Boundary terms in a cluster bound for the Hubbard model on a chain with triangles, 8-rings and five sites per cell at n = 1

Spin-½ electrons move on an infinite one-dimensional lattice with sites A, B, C, D and E in each cell. Each cell's bonds, with the far end's cell offset in brackets, are of four types:
  α: A–C
  β: A–D, C–D
  γ: A–E, B–C
  δ: B–E(1), E–B(1)
Coordination numbers are 3 for A, B, C and E, and 2 for D.

  H = −Σ_bonds t T_ij + Σ_sites U d_i,

with T_ij = Σ_σ (c†_iσ c_jσ + h.c.), n_i = n_i↑ + n_i↓ and d_i = n_i↑ n_i↓. Here t = 1 and U = 6. There is n = 1 electron per site, and e is the ground-state energy per site.

Take the cluster A0 B0 C0 D0 E0 B1, with sites numbered 1 to 6 in that order. Sites are named by position, so B1 is site B of cell 1. Which equalities between the means of equivalent operators raise its lower bound on e most, starting from equal weights?

Bounds are rounded outwards (lower ones down, upper ones up). Gaps and percentages come from the printed numbers.

Averaging a ground state over the lattice's symmetries keeps its energy and gives equivalent terms equal means. The equivalent sites are A ~ C and B ~ E. So if a cluster operator h has the same total coefficient, for each type of term, as one cell of H − μ Σ n_i, then 5e − 5μ = ⟨h⟩, which is at least the lowest level λ of h over all sectors of particle number and Sᶻ. Each bound has its own best μ, and a cluster's means refer to a mixture of the lowest states of h with the right density. The cluster has the bonds α 13, β 14 34, γ 15 23, δ 56. Equal weights give
  h = −(T_13 + T_14 + T_15 + T_23 + T_34) − 2 T_56 + 6(d_1 + d_3 + d_4) + 4(d_2 + d_5 + d_6) − μ[(n_1 + n_3 + n_4) + (2/3)(n_2 + n_5 + n_6)],
and e ≥ −0.8622 at μ ≈ 4.12. The largest sector has 400 states. Some of the means that should agree are (uncertified)
  d_1 0.061, d_3 0.093;
  d_2 0.066, d_5 0.144, d_6 0.137;
  T_14 1.088, T_34 0.329;
  T_15 0.422, T_23 1.254;
  n_1 0.984, n_3 1.033.

Upper bounds come from trial states. Uncorrelated sites, filled at random so as to minimize just the on-site terms, have energy 0. A Hartree–Fock state in a doubled cell (local spins up to 0.46, hardly any net spin) gives e ≤ −0.3995. Matrix-product states of bond dimension 16, 40 and 100 give e ≤ −0.4543, −0.4786 and −0.4859. A gap is the distance from a lower bound to −0.4859, relative to the energy 0.4859 gained over the uncorrelated sites.

If operators F and G are equivalent in the lattice, a multiple of F − G may be added to h, and the best one forces ⟨F⟩ = ⟨G⟩. We write S_i for the spin at i, X_ij = Σ_σ (c†_iσ c_jσ + h.c.) n_i,−σ, Y_ij = Σ_σ (c†_iσ c_jσ + h.c.)(n_i,−σ − n_j,−σ)² and S_ij = ½ c†_i σ c_j + h.c. (σ being the Pauli matrices). For the five types of operator whose means disagree most, among simple ones on up to three orbitals, imposing just the most violated relation gives
  Y_23 − Y_15, with mean 0.920: e ≥ −0.8002;
  n_3 T_14 − n_1 T_34, with mean 0.876: e ≥ −0.8382;
  T_23 − T_15, with mean 0.832: e ≥ −0.8149;
  n_5 T_23 − n_2 T_15, with mean 0.825: e ≥ −0.8215;
  n_4 T_23 − n_4 T_15, with mean 0.819: e ≥ −0.8175.
Each step below makes such trials and keeps the best, reoptimizing all coefficients. An arrow is a translation, and ~ another symmetry.
step | F | G | their sites | ⟨F⟩, ⟨G⟩ before | both after | lower bound | its rise as a share of the starting gap
1 | Y_23 | Y_15 | B0 C0 ~ A0 E0 | 1.204, 0.284 | 0.589 | −0.8002 | 16%
2 | n_3 S_1·S_5 | n_1 S_2·S_3 | C0 A0 E0 ~ A0 B0 C0 | −0.165, −0.626 | −0.181 | −0.7798 | 5.4%
3 | Y_34 | Y_14 | C0 D0 ~ A0 D0 | 0.929, 0.380 | 0.721 | −0.7778 | 0.5%
4 | n_2 d_5 | n_5 d_2 | B0 E0 ~ E0 B0 | 0.145, 0.025 | 0.112 | −0.7476 | 8.0%
5 | X_53 | X_21 | E0 C0 ~ B0 A0 | −0.035, −0.243 | −0.029 | −0.7459 | 0.5%
6 | n_1 S_4·S_5 | n_3 S_2·S_4 | A0 D0 E0 ~ C0 B0 D0 | 0.051, −0.151 | 0.037 | −0.7430 | 0.8%
7 | n_2 | n_5 | B0 ~ E0 | 1.097, 0.942 | 1.012 | −0.7141 | 7.7%
8 | S_1·S_45 | S_3·S_24 | A0 D0 E0 ~ C0 B0 D0 | −0.103, −0.180 | −0.127 | −0.7123 | 0.5%
9 | n_2 T_45 | n_5 T_24 | B0 D0 E0 ~ E0 B0 D0 | −0.044, −0.138 | −0.066 | −0.7115 | 0.2%
10 | n_5 T_23 | n_2 T_15 | E0 B0 C0 ~ B0 A0 E0 | 0.762, 0.719 | 0.746 | −0.7110 | 0.1%
11 | n_1 S_3·S_5 | n_3 S_1·S_2 | A0 C0 E0 ~ C0 A0 B0 | −0.041, −0.098 | −0.027 | −0.7108 | 0.1%
12 | d_5 | d_6 | E0 ~ B1 | 0.126, 0.099 | 0.114 | −0.7091 | 0.5%

At step 7 the largest mismatch, 0.174 between X_65 and X_56, would have gained 0.0042, against 0.0289 for the one kept. Steps 1, 2, 3, 4, 5, 6, 8, 9, 10 and 11 bring in operators that h did not contain. Rounded to three decimals, the final certificate, at μ = 3.457, adds to h
  0.345(Y_23 − Y_15) + 0.349(n_3 S_1·S_5 − n_1 S_2·S_3) + 0.04(Y_34 − Y_14) + 3.525(n_2 d_5 − n_5 d_2) + 0.041(X_53 − X_21) + 0.033(n_1 S_4·S_5 − n_3 S_2·S_4) + 1.74(n_2 − n_5) + 0.177(S_1·S_45 − S_3·S_24) + 0.114(n_2 T_45 − n_5 T_24) + 0.134(n_5 T_23 − n_2 T_15) + 0.019(n_1 S_3·S_5 − n_3 S_1·S_2) + 0.606(d_5 − d_6).
With 0, 1, 2, … electrons the lowest levels are about 0.00, −6.00, −11.57, −15.84, −19.34, −20.831, −20.830, −20.830, −19.80, −18.04, −14.60, −10.23, −4.57. The proved minimum gives e ≥ [−20.8309 + 3.457 × 5]/5 ≥ −0.7092. A separate certificate, not shown, has less rounded coefficients, and its own minimum over all particle numbers gives −0.7091.

Optimizing the weights of H's terms imposes 8 relations and gives −0.7075. Whole families, with P_ij = c†_i↑ c†_i↓ c_j↓ c_j↑ + h.c. and R_kij = c†_k↑ c†_k↓ (c_i↓ c_j↑ + c_j↓ c_i↑) + h.c., add to that:
family | more relations | lower bound | share of that gap closed
+ n_k S_i·S_j | 14 | −0.7002 | 3.3%
+ S_k·S_ij | 14 | −0.7009 | 3.0%
+ S_i·S_j | 4 | −0.7009 | 3.0%
+ d_k S_i·S_j | 14 | −0.7027 | 2.2%
+ Y_ij | 4 | −0.7039 | 1.6%
+ n_i d_j | 12 | −0.7048 | 1.2%
+ n_i n_j | 4 | −0.7048 | 1.2%
+ X_ij | 12 | −0.7053 | 1.0%
+ n_k n_i n_j | 4 | −0.7058 | 0.8%
+ P_ij | 4 | −0.7059 | 0.7%
+ d_k T_ij | 14 | −0.7059 | 0.7%
+ R_kij | 14 | −0.7069 | 0.3%
+ n_k T_ij | 14 | −0.7071 | 0.2%
+ d_i d_j | 4 | −0.7072 | 0.1%
+ T_ij | 2 | −0.7074 | 0.05%
+ the families on up to two orbitals together | 46 | −0.6968 | 4.8%
+ the families on up to three orbitals together | 134 | −0.6953 | 5.5%
The first eight families' largest mismatches at the optimized weights are n_3 S_1·S_5 −0.191 against n_1 S_2·S_3 −0.479; S_2·S_13 0.143 against S_5·S_13 0.031; S_1·S_5 −0.190 against S_2·S_3 −0.471; d_2 S_1·S_4 0.004 against d_5 S_3·S_4 −0.030; Y_23 0.609 against Y_15 0.506; n_4 d_1 0.043 against n_4 d_3 0.034; n_1 n_4 0.935 against n_3 n_4 0.918; X_26 0.097 against X_62 0.032.
The last row took 30 s from a warm start, and the twelve chosen relations reach 92% of its gain over their starting point.

The gap 0.2094 of the best bound splits among the terms of H by the difference of their uncertified means:
term | coefficient per site | mean in the bound | in the best trial state | part of the gap
d_i on A and C | 2.4 | 0.0725 | 0.0690 | −0.008
d_i on B and E | 2.4 | 0.1137 | 0.0790 | −0.083
d_i on D | 1.2 | 0.0516 | 0.0450 | −0.008
T_ij on α bonds | −0.2 | 0.2090 | 0.2167 | −0.002
T_ij on β bonds | −0.4 | 0.7828 | 0.7319 | 0.020
T_ij on γ bonds | −0.4 | 0.6515 | 0.8220 | −0.068
T_ij on δ bonds | −0.4 | 1.4715 | 0.5761 | 0.358

Result: −0.6953 ≤ e ≤ −0.4859, a gap of 43%. The lower bound comes from adding the families on up to three orbitals together, by a separate certificate that is not shown. The best mean-field energy found, −0.3995, is too high by 0.0864 to 0.2958.